A moment bootstrap for the Emery model on the CuO₂ plane

Spin-½ holes move on an infinite two-dimensional lattice with sites A, B and C in each cell. A is copper, and the rest oxygen. Each cell's bonds, with the far end's cell offset in brackets, are A–B, A–C, B–A(1,0), C–A(0,1). Coordination numbers are 4 for A, and 2 for B and C.

  H = Σ_bonds [−t T_ij + V n_i n_j] + Σ_sites [U d_i + ε n_i],

with T_ij = Σ_σ (c†_iσ c_jσ + h.c.), n_i = n_i↑ + n_i↓ and d_i = n_i↑ n_i↓. Here t = 1 and V = 0.5; U = 10, ε = 0 on A; U = 3, ε = 1 on B and C. There are n = 5/12 holes per site, or 5/4 per cell, and e is the ground-state energy per site. Which families of operators raise the lower bound on e most?

Bounds on e are rounded outwards (lower ones down, upper ones up). Gaps and percentages come from the rounded bounds.

For any operators O_a, the matrix ⟨O_a† O_b⟩ is positive semidefinite. The expectation values (moments) of a ground state averaged over the symmetries of H obey this. So the least energy of all symmetric moments that do, and that have the given density, is a lower bound, which a sum of squares certifies. Sites are named by position, so B10 is site B of cell (1,0). The equations of motion
  [c↑(A11), H] = −[c↑(B01) + c↑(C10) + c↑(B11) + c↑(C11)] + 10 n↓(A11) c↑(A11) + 0.5 [n(B01) + n(C10) + n(B11) + n(C11)] c↑(A11),
  [c↑(B00), H] = −[c↑(A00) + c↑(A10)] + c↑(B00) + 3 n↓(B00) c↑(B00) + 0.5 [n(A00) + n(A10)] c↑(B00)
suggest which O to try.

Positive density matrices on single bonds, kept throughout, give e ≥ −0.9885. At that optimum the amplitudes g = ⟨c†_i↑ c_j↑⟩ around site A have Σg² = 4 × 0.2176² ≈ 0.189, within Pauli's limit ⟨n↑⟩(1 − ⟨n↑⟩) = 0.367 × 0.633 ≈ 0.232. Operators are taken from windows: those of radius 0 to 3, counted in bonds, around the site A00 hold 1, 5, 9 and 21 sites. Taking as O every c_i and c†_i in the largest window gives −0.7983. That optimum has Σg² = 4 × 0.181² ≈ 0.131. The site is empty, spin up, spin down or doubly occupied with probabilities 0.250, 0.375, 0.375 and 0, for which Cauchy–Schwarz allows 0.375(√0.250 + √0)² ≈ 0.094, so no state has these moments. Adding b_iσ = (2n_i,−σ − 1)c_iσ gives −0.7042. With windows of radius 0, 1, 2 and 3 this bound is −0.9885, −0.8251, −0.7208 and −0.7042.

Upper bounds come from trial states. Uncorrelated sites, filled at random so as to minimize just the on-site terms, have energy 1/6. A Hartree–Fock state (local spins up to 0.30, a net spin of 0.04 per site) gives e ≤ −0.3843. Separate strips holding 15/16 of the bonds, in matrix-product states of bond dimension 120, give e ≤ −0.4235. A gap is the distance from a lower bound to −0.4235, relative to the energy 1/6 + 0.4235 ≈ 0.5902 gained over the uncorrelated sites.

Each round now tries every remaining family and keeps the best. One-site operators fill the window of radius 3, and the others that of radius 2, which has 8 bonds. Here a pair i, j is a bond; l is two bonds from i; ñ_i = n_i − 1; S is the spin. Adjoints and all spin components are included. The 4-site ρ is the density matrix of the sites B01 C10 A11 B11. A ground state also has ⟨[H, O]⟩ = 0, which is tried for number-conserving O of low degree whose equation needs no new moments. Each entry is the rise of the rounded lower bound, in percent of the distance 0.2807 from −0.7042 to the upper bound, and 0 stands for anything under 0.05.
family | new moments at first | round 1 | round 2 | round 3 | round 4 | round 5 | round 6
{n_i, n_i², S_i, c†_i c_j} | 166 | 30.0 | 2.9 | 0.6 | 0.2 | 0 | 0
{c_i c_i, c_i c_j} | 52 | 22.9 | 0 | 0 | 0 | 0 | 0
ñ_i c_j | 98 | 39.5 | 10.7 | kept | kept | kept | kept
S_i c_j | 112 | 45.5 | kept | kept | kept | kept | kept
c†_i c_j c_j | 98 | 0.1 | 1.7 | 1.6 | 1.1 | kept | kept
{c†_i b_j, b†_i b_j} | 153 | 17.6 | 0 | 0 | 0 | 0 | 0
S_i b_j | 112 | 31.7 | 0.8 | 1.6 | kept | kept | kept
ñ_i b_j | 98 | 35.9 | 9.6 | 1.3 | 0.7 | 0.6 | kept
c_i c_l | 24 | 0 | 0 | 0.1 | 0 | 0 | 0
4-site ρ | 464 | 40.9 | 3.6 | 0.9 | 0.6 | 0.4 | 0.2
⟨[H, O]⟩ = 0 | 0 | no equations | no equations | 0.2 | 0 | 0.2 | 0.4
Once S_i c_j is in, the gain from c†_i c_j c_j grows from 0.1% to 1.7%. Most of what 4-site ρ offered in round 1 is also supplied by S_i c_j. Most of what S_i b_j offered in round 1 is also supplied by S_i c_j.

In the ladder each row adds to those above it. The last columns are some uncertified means at one optimum. Sums and limits use their unrounded values.
added | moments | largest matrix | seconds for this solve alone | lower bound | gap | d_i on A | n_i on B and C | T_ij | n_i n_j | S_i·S_j | Σg² | its Cauchy–Schwarz limit
bonds only | 14 | 4 | <0.1 | −0.9885 | 96% | 0.000 | 0.258 | 0.870 | 0.000 | 0.000 | 0.189 | 0.098
c_i | 34 | 21 | <0.1 | −0.7983 | 64% | 0.000 | 0.250 | 0.724 | 0.000 | 0.000 | 0.131 | 0.094
b_i | 81 | 42 | <0.1 | −0.7042 | 48% | 0.001 | 0.285 | 0.675 | 0.004 | −0.003 | 0.114 | 0.119
S_i c_j | 193 | 58 | 0.1 | −0.5764 | 26% | 0.015 | 0.316 | 0.674 | 0.072 | −0.054 | 0.114 | 0.166
ñ_i c_j | 315 | 74 | 0.3 | −0.5463 | 21% | 0.015 | 0.312 | 0.672 | 0.116 | −0.045 | 0.113 | 0.166
S_i b_j | 493 | 90 | 0.8 | −0.5418 | 20% | 0.016 | 0.312 | 0.674 | 0.117 | −0.047 | 0.114 | 0.168
c†_i c_j c_j | 666 | 106 | 1 | −0.5387 | 20% | 0.016 | 0.312 | 0.671 | 0.119 | −0.049 | 0.113 | 0.167
ñ_i b_j | 842 | 122 | 2 | −0.5370 | 19% | 0.016 | 0.311 | 0.671 | 0.121 | −0.049 | 0.113 | 0.167
⟨[H, O]⟩ = 0 | 842 | 122 | 2 | −0.5359 | 19% | 0.017 | 0.311 | 0.673 | 0.121 | −0.049 | 0.113 | 0.168
all the others at once | 1786 | 122 | 7 | −0.5342 | 19% | 0.016 | 0.310 | 0.672 | 0.123 | −0.048 | 0.113 | 0.168

From the bound −0.5359 after round 6, leaving out c_i costs 0.0302; S_i c_j costs 0.0211; b_i costs 0.0078; ñ_i c_j costs 0.0043; c†_i c_j c_j costs 0.0038; ñ_i b_j costs 0.0023; S_i b_j costs 0.0018; ⟨[H, O]⟩ = 0 costs 0.0011.

The gap 0.1107 of the best bound splits among the terms of H by the difference of their uncertified means:
term | coefficient per site | mean in the bound | in the best trial state | part of the gap
d_i on A | 10/3 | 0.0164 | 0.0138 | −0.009
d_i on B and C | 2 | 0.0090 | 0.0101 | 0.002
n_i on B and C | 2/3 | 0.3104 | 0.3014 | −0.006
T_ij | −4/3 | 0.6721 | 0.5869 | 0.114
n_i n_j | 2/3 | 0.1233 | 0.1378 | 0.010

Result: −0.5342 ≤ e ≤ −0.4235, a gap of 19%. The best mean-field energy found, −0.3843, is too high by 0.0392 to 0.1499.